Moment hierarchy for the spin-1/2 XY model on the pendant-spin body-centred cubic lattice, J = (1, 1)

Spins 1/2 with Pauli matrices X, Y, Z sit on the infinite body-centred cubic lattice with one extra site hanging from every site. Its 3D cell has two sites (A, B), and A(1,0,0) is A shifted by (1,0,0) cells. Each cell's five bonds form two symmetry classes:
class 1, J₁ = 1: A–A(1,0,0), A–A(0,1,0), A–A(0,0,1), A–A(1,1,1) (making a connected net)
class 2, J₂ = 1: A–B (to the pendant sites, making dimers)
H = Σ J (XᵢXⱼ + YᵢYⱼ) counts each bond once. Bound the ground-state energy per site, e.

Bounds and proved ranges are rounded outwards (lower ends down, upper ends up). Gaps and percentages come from the printed numbers.

Let t₁, t₂ be the means of ⟨XX + YY⟩ over each class. Then e = 2t₁ + 0.5 t₂. Averaged over spin rotations about z, a bond has ⟨XX⟩ = ⟨YY⟩ = t/2. Squares give a first bound. Products are symmetrized, so that anticommuting strings cancel, and a string outside H is bounded by ±1.
Call A site 0 and A(1,0,0), A(−1,0,0), A(0,1,0), A(0,−1,0), A(0,0,1), A(0,0,−1), A(1,1,1), A(−1,−1,−1), B sites 1 to 9, with T₁ = X₀X₁+X₀X₂+X₀X₃+X₀X₄+X₀X₅+X₀X₆+X₀X₇+X₀X₈+Y₀Y₁+Y₀Y₂+Y₀Y₃+Y₀Y₄+Y₀Y₅+Y₀Y₆+Y₀Y₇+Y₀Y₈ and T₂ = X₀X₉+Y₀Y₉. For V = 7.5 + 0.5 T₁ + T₂,
  0 ≤ V² = 56.25 + 7.5 T₁ + 15T₂ + 0.25 T₁² + T₁T₂ + T₂².
On average T₁ = 8t₁, T₂ = t₂, T₁² ≤ 144, T₁T₂ ≤ 16 and T₂² ≤ 4, so 60t₁ + 15t₂ ≥ −112.25.
Multiplying by 1/30 gives e ≥ −3.7417.

Any state bounds e from above. These repeat a unit along the given cell vectors, perhaps with commuting or disjoint gates on top, so that interval arithmetic can evaluate them on the infinite lattice.
optimized unit | repeated by | e ≤
four unentangled spins | (1,1,0) (1,0,1) (0,1,1) | −2.5 + 10⁻⁶
four spins with 10 commuting gates exp(−iθSᶻSᶻ), one a bond, in local axes | (1,1,0) (1,0,1) (0,1,1) | −2.5921
one 16-site cluster | (2,2,2) (1,0,−1) (0,2,0) | −2.5579
one 16-site cluster joined by two 4-site gates | (2,2,2) (1,0,−1) (0,2,0) | −2.5741

The matrix ⟨P†Q⟩ over any list of operators is positive semidefinite in every state. A ground state averaged over symmetries keeps its energy, so entries can be equated under translations and 48 point operations, and many vanish or coincide by spin symmetries and time reversal. Optimizing over the remaining entries, or moments, is a semidefinite program, whose dual certificate is verified in interval arithmetic. Lists are centred on A and B, with 1 included, and reach is the sum of an operator's sites' distances from the centre, in bonds. For example, with A, A(1,0,0), B, A(−1,0,0) as sites 0 to 3, the matrix's real part includes
P \ Q | X₀ | X₁ | X₂ | iZ₀Y₂ | iZ₀Y₃
X₀ | 1 | (1/2)t₁ | (1/2)t₂ | (1/2)t₂ | (1/2)t₁
X₁ | (1/2)t₁ | 1 | ⟨X₁X₂⟩ | 0 | 0
X₂ | (1/2)t₂ | ⟨X₁X₂⟩ | 1 | −⟨Z₀Z₂⟩ | 0
iZ₀Y₂ | (1/2)t₂ | 0 | −⟨Z₀Z₂⟩ | 1 | ⟨X₁X₂⟩
iZ₀Y₃ | (1/2)t₁ | 0 | 0 | ⟨X₁X₂⟩ | 1

rung | operators added (how many at each centre) | moments | e ≥ | relative gap to −2.5921 | uncertified t₁, t₂ | seconds
1 | X, Y, Z to reach 1 (30+6); H's own bond strings to reach 1 (18+2) | 12 | −3.5356 | 36% | −1.41, −1.41 | <0.1
2 | X, Y, Z to reach 2 (132+30) | 50 | −3.5356 | 36% | −1.41, −1.41 | <0.1
3 | other Pauli strings on bonds to reach 1 (63+7) | 50 | −2.7097 | 4.5% | −1.06, −1.16 | 0.1
4 | products of spins two steps apart to reach 2 (630+72) | 575 | −2.6408 | 1.9% | −1.03, −1.14 | 3
5 | X, Y, Z to reach 3 (378+132); H's own bond strings to reach 3 (146+18); other Pauli strings on bonds to reach 3 (511+63) | 1805 | −2.6256 | 1.3% | −1.03, −1.13 | 20
Three-spin products live on connected triples.

Starting from rung 4's −2.6408, each group of operators is either dropped or extended by one shell, and the extensions' gains were used to choose rung 5:
operators | e ≥ if dropped | next reach (how many) | moments | e ≥ if extended
X, Y, Z | −2.6413 | 3 (378+132) | 649 | −2.6266
H's own bond strings | −2.6408 | 3 (146+18) | 888 | −2.6408
other Pauli strings on bonds | −2.6521 | 3 (511+63) | 1403 | −2.6375
products of spins two steps apart | −2.7097 | not run | – | –
three-spin products | absent | 2 (972+0) | 575 | −2.6402
Dropping products of spins two steps apart costs most, 0.0689 or 141% of that rung's gap. Of the extensions that were run, that of X, Y, Z gains most, 0.0142 or 29% of that rung's gap. Adding other Pauli strings on bonds gained 0.8259 at first, but only 0.0113 of that is lost by dropping them now.

Rung 5 raises the −3.7417 worked out above to −2.6256, with a separate certificate that isn't printed. So −2.6256 ≤ e ≤ −2.5921, which is 0.0921 to 0.1256 below the unentangled state's −2.5. Quantum Monte Carlo on 1024 sites at temperature 1/10 gives an uncertified −2.6036 ± 0.0008, 66% of the way from the lower bound to the upper. Minimizing and maximizing a mean under rung 4 and e ≤ −2.5921 bounds it too.
symmetry-averaged mean | rung 5, uncertified | best trial state | proved range
t₁ | −1.031 | −1.019 | −1.058 to −0.967
t₂ | −1.127 | −1.108 | −1.315 to −0.954
XX on A–A(1,1,0) (2 steps) | 0.488 | not run | 0.430 to 0.524
XX on A–B(1,0,0) (2 steps) | 0.495 | not run | 0.424 to 0.520
XX on A–B(1,1,0) (3 steps) | −0.492 | not run | −0.554 to −0.361
XX on A–A(2,1,0) (3 steps) | −0.482 | not run | −0.517 to −0.390

At other values of J₂, rung 4 and a state with commuting gates, its repeating unit and angles chosen afresh for each row, give these bounds, beside the rung's uncertified means:
J₂ | e ≥ | e ≤ | relative gap | t₁ | t₂ | XX on A–A(1,1,0)
0.25 | −2.2364 | −2.1945 | 1.9% | −1.06 | −1.01 | 0.50
0.5 | −2.3657 | −2.3231 | 1.8% | −1.05 | −1.06 | 0.50
0.75 | −2.5006 | −2.4556 | 1.8% | −1.04 | −1.10 | 0.49
1.25 | −2.7859 | −2.7326 | 2.0% | −1.02 | −1.18 | 0.49
1.5 | −2.9360 | −2.8770 | 2.1% | −1.01 | −1.22 | 0.48
2 | −3.2504 | −3.1776 | 2.3% | −0.98 | −1.29 | 0.47